A metal ion with 4 nuclei, in a field

An electron spin 1/2 has H = 60 Sᶻ + Σ A S·I (model values, MHz) with 1 × ⁵⁹Co (I = 7/2, A = 15), 1 × ³¹P (I = 1/2, A = 3) and 2 × ¹⁹F (I = 1/2, A = 1). Bound the lowest energy E at M = Sᶻ + Σ Iᶻ = −5/2, 1/2 and 7/2.

Bounds are rounded outwards (lower ones down, upper ones up), and the pieces' minima and the coefficients in Hψ/ψ are rounded down. Gains and percentages come from the printed bounds.

A star of bonds has no sign problem, so by Perron–Frobenius each group's total spin K is maximal in the lowest state, K = (7/2, 1/2, 1). Give each a piece A S·K + βSᶻ − μm, with m = Sᶻ + Kᶻ. These sum to H − μM if Σβ = 60 + 2μ, and then E ≥ μM + the sum of their minima. Their lower Breit–Rabi levels are −A/4 − μm − ½√(A²(K+½)² + 2Aβm + β²), or AK/2 ± β/2 − μm in the stretched states m = ±(K+½). With μ = 0, β = (50, 7, 3) gives E ≥ −55.229 − 4.558 − 2.138 = −61.925 at every M.

Barta's bound is E ≥ min Hψ/ψ for any ψ > 0, with the off-diagonal elements made negative. View a group as 2K qubits with n up, and take ψ = Π zⁿ. To the diagonal energy, flip-flops add −Σ|A|z(2K − n)/2 with the electron up, and −Σ|A|n/(2z) with it down.

M = −5/2. The basis state Sᶻ = −1/2, Kᶻ = (−1/2, −1/2, −1) gives E ≤ −(60 − 15×1/2 − 3×1/2 − 1×1)/2 = −25. With μ = −6.6 the minima are:
  A = 15, β = 57, at m = −2: −3.75 − 13.2 − ½√(60² − 3420 + 57²) ≥ −46.229
  A = 3, β = −4.7, at m = 0: −0.75 − ½√(3² + 4.7²) ≥ −3.538
  A = 1, β = −5.5, at m = −3/2 (stretched): 0.5 + 2.75 − 9.9 ≥ −6.650
So E ≥ −46.229 − 3.538 − 6.650 + 16.5 = −39.917. With z = (0.98, 0.11, 1), Hψ/ψ is at least:
  electron up, Σn = 2: −50.115 + 14.85n₁ + 1.665n₂ + n₃, least at (0, 0, 2): −48.115
  electron down, Σn = 3: −2.5 − 15.154n₁ − 15.137n₂ − n₃, least at (3, 0, 0): −47.962
So E ≥ −48.115 by Barta. Diagonalizing 11 states certifies [−39.8133, −39.8132], with ⟨Kᶻ⟩ ≈ (−0.72, −0.49, −1.00).

M = 1/2. The basis state Sᶻ = −1/2, Kᶻ = (5/2, −1/2, −1) gives E ≤ −(60 + 15×5/2 − 3×1/2 − 1×1)/2 = −47.5. With μ = −4.4 the minima are:
  A = 15, β = 56.2, at m = 1: −3.75 + 4.4 − ½√(60² + 1686 + 56.2²) ≥ −45.297
  A = 3, β = −2, at m = −1 (stretched): 0.75 + 1 − 4.4 ≥ −2.650
  A = 1, β = −3, at m = −3/2 (stretched): 0.5 + 1.5 − 6.6 ≥ −4.600
So E ≥ −45.297 − 2.650 − 4.600 − 2.2 = −54.747. With z = (2.3, 1, 1), Hψ/ψ is at least:
  electron up, Σn = 5: −120.75 + 24.75n₁ + 3n₂ + n₃, least at (2, 1, 2): −66.25
  electron down, Σn = 6: −2.5 − 10.761n₁ − 3n₂ − n₃, least at (6, 0, 0): −67.066
So E ≥ −67.066 by Barta. Diagonalizing 12 states certifies [−54.6841, −54.6840], with ⟨Kᶻ⟩ ≈ (2.41, −0.49, −1.00).

M = 7/2. The basis state Sᶻ = −1/2, Kᶻ = (7/2, 1/2, 0) gives E ≤ −(60 + 15×7/2 + 3×1/2)/2 = −57. With μ = −0.5 the minima are:
  A = 15, β = 48, at m = 3: −3.75 + 1.5 − ½√(60² + 4320 + 48²) ≥ −52.807
  A = 3, β = 7, at m = 0: −0.75 − ½√(3² + 7²) ≥ −4.558
  A = 1, β = 4, at m = −1/2: −0.25 − 0.25 − ½√(1.5² − 4 + 4²) ≥ −2.388
So E ≥ −52.807 − 4.558 − 2.388 − 1.75 = −61.503. With z = (7.13, 39.6, 121), Hψ/ψ is at least:
  electron up, Σn = 8: −552.225 + 60.975n₁ + 60.9n₂ + 61n₃, least at (7, 1, 0): −64.5
  electron down, Σn = 9: −2.5 − 8.552n₁ − 1.538n₂ − 0.505n₃, least at (7, 1, 1): −64.407
So E ≥ −64.5 by Barta. Diagonalizing 8 states certifies [−60.6042, −60.6041], with ⟨Kᶻ⟩ ≈ (3.47, 0.50, 0.001).

Each bound's distance from the upper end of E's enclosure, relative to that end's gain below the basis state. The last two bounds optimize a log ψ that is quadratic in the n's:
M | gain | pieces | Barta | quadratic, lower | quadratic, upper
−5/2 | 14.8132 | 0.70% | 56% | −39.8134 (<0.01%) | −39.8132 (<0.01%)
1/2 | 7.184 | 0.88% | 172% | −54.6842 (<0.01%) | −54.6840 (<0.01%)
7/2 | 3.6041 | 25% | 108% | −60.6042 (<0.01%) | −60.6041 (<0.01%)